Classical spins with Dzyaloshinskii–Moriya and pseudo-dipolar terms on the honeycomb lattice, with J₁, D₁ and P₂

The infinite honeycomb lattice consists of the integer points (x, y) with x − y not divisible by 3, with metric R² = x² + xy + y². Each site has a classical unit vector S in three dimensions, and each pair of class 1 has the energy J₁ S·S′ + D₁ n·(S×S′) and each pair of class 2 has the energy P₂(n·S)(n·S′). For the separation (x, y) from S to S′, n is the shortest integer vector along (x + y, −x, −y).

class | R² | example | pairs per site
1 | 1 | (1,0) to (0,1) | 3/2
2 | 3 | (2,0) to (0,1) | 3

Bound the ground-state energy per site, E₀, for (J₁, D₁, P₂) = (2, 6, −1), (5, −3, −2), (3, −6, 2) and (−4, −4, −1).

Decimal bounds are rounded outwards (lower ones down, upper ones up). Gaps come from the printed bounds.

The Luttinger–Tisza method relaxes |S| = 1 on every site to ⟨|S|²⟩ = 1 on average. The energy is then a quadratic form in Fourier modes, so E₀ ≥ min λ(k), where λ is the lowest eigenvalue of Λ = ½ Σ M e^(ik·r), summed over the separations r from one sublattice to another, with M the matrix of a bond S·MS′. Here k·r = ux + vy, and the sublattices are those of (0,1) and (1,0). The nonzero upper entries are
Λ(1x,1x) = Λ(2x,2x) = P₂(cos(2u−v) + 4cos(u+v) + cos(u−2v))
Λ(1x,1y) = Λ(2x,2y) = −P₂(2cos(2u−v) + 2cos(u+v) − cos(u−2v))
Λ(1x,1z) = Λ(2x,2z) = P₂(cos(2u−v) − 2cos(u+v) − 2cos(u−2v))
Λ(1x,2x) = Λ(1y,2y) = Λ(1z,2z) = (1/2)J₁(e^(i(u−v)) + e^(iv) + e^(−iu))
Λ(1x,2y) = (1/2)D₁(e^(i(u−v)) − e^(iv))
Λ(1x,2z) = (1/2)D₁(e^(i(u−v)) − e^(−iu))
Λ(1y,1y) = Λ(2y,2y) = P₂(4cos(2u−v) + cos(u+v) + cos(u−2v))
Λ(1y,1z) = Λ(2y,2z) = −P₂(2cos(2u−v) − cos(u+v) + 2cos(u−2v))
Λ(1y,2x) = −(1/2)D₁(e^(i(u−v)) − e^(iv))
Λ(1y,2z) = (1/2)D₁(e^(iv) − e^(−iu))
Λ(1z,1z) = Λ(2z,2z) = P₂(cos(2u−v) + cos(u+v) + 4cos(u−2v))
Λ(1z,2x) = −(1/2)D₁(e^(i(u−v)) − e^(−iu))
Λ(1z,2y) = −(1/2)D₁(e^(iv) − e^(−iu))

Symmetric points of the zone, with some exact eigenvalues, are:
k₁ = (0°, 0°): −3J₁/2, 3J₁/2, (18P₂ − 3J₁)/2 (×2), (3J₁ + 18P₂)/2 (×2)
k₂ = (120°, 0°): −9P₂/2 (×2), and four more
k₃ = (120°, 60°): (−J₁ − 18P₂)/2, (J₁ − 18P₂)/2, and four more

For (2, 6, −1), the largest singular value of M is √76 in class 1 and 6 in class 2, so term by term E₀ ≥ −(3/2)·√76 − 3·6 ≥ −31.08.
In floating point, λ = −12, −7.0270, −10.3459 at the symmetric points. The least found is −12.0519, at k = (32°, 16°). A grid of N steps along each reciprocal period misses at most B(2π/N)²/8, where B sums bounds on Λ's second derivatives in those phases. With B = 30, the grids N = 8, 64, 8192 (refined only where needed, in interval arithmetic) have the least λ = −12.0513, −12.0514, −12.05189, and so prove E₀ ≥ −14.4, −12.088, −12.0519, in 0.7 s. The eigenvector there is elliptical, with axis ratio 0.37 on the first sublattice.
Noncoplanar spins, optimized in the 16-site cell with periods (1,1), (12,−12) (directions not listed), have energies per site, coupling by coupling, of (−2.9900, −0.0946, −8.9164) and E ≤ −12.0010. So −12.0519 ≤ E₀ ≤ −12.0010. Relative to the size of the upper bound, the gaps were 159% (terms) and 0.42% (Luttinger–Tisza).

For (5, −3, −2), the largest singular value of M is √43 in class 1 and 12 in class 2, so term by term E₀ ≥ −(3/2)·√43 − 3·12 ≥ −45.84.
Here λ = −51/2, −1.8640, −9.9462 at the symmetric points. The least found is −51/2, at k₁. With B = 161/3, the grids N = 8, 64, 8192 each have the least λ = −51/2, and so prove E₀ ≥ −29.7, −25.565, −25.5001.
Collinear spins with periods (1,1), (−1,2), pointing along [1,0,−1] at (1,0); [−1,0,1] at (0,1), have energies (−15/2, 0, −18) and E = −51/2. So −25.5001 ≤ E₀ ≤ −51/2. The gaps were 80% (terms) and 0.00039% (Luttinger–Tisza, all from the grid and rounding).

For (3, −6, 2), the largest singular value of M is 9 in class 1 and 12 in class 2, so term by term E₀ ≥ −(3/2)·9 − 3·12 = −99/2.
Here λ = −9/2, −14.5623, −39/2 at the symmetric points. The least found is −39/2, at k₃. With B = 164/3, the grids N = 8, 64, 8192 each have the least λ = −39/2, and so prove E₀ ≥ −23.8, −19.566, −19.5001, in 0.1 s.
Collinear spins with periods (1,1), (3,−3), pointing along [0,−1,1] at (1,0), (0,1); [0,1,−1] at (2,0), (0,2), have energies (−3/2, 0, −18) and E = −39/2. So −19.5001 ≤ E₀ ≤ −39/2. The gaps were 154% (terms) and 0.00051% (Luttinger–Tisza, all from the grid and rounding).

For (−4, −4, −1), the largest singular value of M is √48 in class 1 and 6 in class 2, so term by term E₀ ≥ −(3/2)·√48 − 3·6 ≥ −28.40.
Here λ = −15, −4.1580, −8.1521 at the symmetric points. The least found is −15, at k₁. With B = 268/9, the grids N = 8, 64, 8192 each have the least λ = −15, and so prove E₀ ≥ −17.3, −15.036, −15.0001.
Parallel spins along (−1,0,1) have energies (−6, 0, −9) and E = −15. So −15.0001 ≤ E₀ ≤ −15. The gaps were 89% (terms) and 0.00067% (Luttinger–Tisza, all from the grid and rounding).